Ground state of 28 particles with the Riesz repulsion 1/r⁴ in a hard-walled ball

28 identical classical particles are confined to the ball ρ ≤ 1 in 3 dimensions. Each of the 378 pairs adds v = 1/r⁴, with r the straight-line distance. Enclose the lowest energy E₀ over all configurations.

Bounds are rounded outwards (lower ones down, upper ones up). Gaps come from the printed bounds.

The tangent in r² at r = 1.44 gives v ≥ 0.6977 − 0.22432r² (rounded outwards). All points lie in a ball of squared radius 1, so Σ_pairs r² ≤ 784, and E₀ ≥ 87.

The best of 600 numerical descents (point group D5h), with its particles grouped by ρ, and with distances and energies from the unrounded positions:
particles | ρ | nearest r | Σv within
1 | 0 | 1 | 0
27 | 1 | 0.69 to 0.7 | 349.82
Pairs between rows add 27.00. The total, verified and rounded up, gives E₀ ≤ 376.9.

Let K(x, x′) = Σ_m K_m(ρ, ρ′) P_m(cos γ), with Legendre polynomials of the angle γ at the centre. If each K_m is a positive semidefinite form in a few functions of ρ, then Σ_ij K, with i = j included, is a sum of squares. Subtracting it and sharing the one-body terms among the pairs gives E₀ ≥ 378 min [v − 2K(x, x′) + W(x) + W(x′)] with W = −K(x, x)/27. With functions adapted to the trial configuration above, a semidefinite program picks K at sampled positions, and the minimum is then bounded rigorously on small cells that cover all positions. Its dual, the relaxed optimum, is a pair distribution that no configuration need have. The table gives its (uncertified) particle count and mean ρ in zones cut midway between the rows above, omitting zones with under 0.01 and merging neighbours whose means nearly coincide. Gaps are relative to 28a|v′(a)| = 503, with a = 0.687 the median nearest distance.
functions for m = 0, 1, … | relaxed optimum | lower bound | gap | seconds
3 1 1 1 | 28 at 1 | 218 | 32% | 5.5
4 2 2 1 1 1 | 1 at ≈0, 27 at 1 | 326.9 | 9.9% | 6.3
5 3 2 2 2 1 1 1 | 1 at 0.01, 27 at 1 | 368.1 | 1.7% | 6.1
5 4 3 3 2 2 2 1 1 1 1 | 1 at ≈0, 27 at 1 | 370.6 | 1.3% | 8.4
6 5 4 4 3 3 3 2 2 1 2 1 1 | 1 at ≈0, 27 at 1 | 371.2 | 1.1% | 7.0

A harmonic costs nothing on a thin shell where its own sum vanishes. On the trial's largest row, the unrounded angles give Σ_ij P_m(cos γ) = 0, 0.01, 0, 0.03, 0.42, 0.03, 0.69, 5.63, 133.77, 67.34, 3.53, 10.67 for m = 1 to 12. Of the best kernel's gap of 5.7 (with shares from unrounded values), 25% is the trial's Σ_ij K, led by m = 5 (10%), m = 8 (7%) and m = 7 (4%). Passing from sampled positions to whole cells loses 9%, and the rest is pairs above the minimum.

The number n of particles with ρ < 0.5 is 1 in the trial and 1 in the best kernel's relaxed optimum. Once n is fixed, pairs with two, one or no particles there can have separate minima. For n = 1 a new kernel gives 27 × 0.9275 + 351 × 0.9848 ≥ 370.7. One more kernel is made for n = 0 and one for n = 2 to 28 together (25 s in all), and each n takes the best bound from any kernel, the earlier ones included:
n | E, at least
0 | 384.1
1 | 371.2
2 | 375.9
3 | 384.9
4 to 28 | 394.8
Bounds above 376.9 rule out all but n = 1 and 2 for a ground state. In all, 371.2 ≤ E₀ ≤ 376.9, a gap of 1.1% against the tangent's 58%.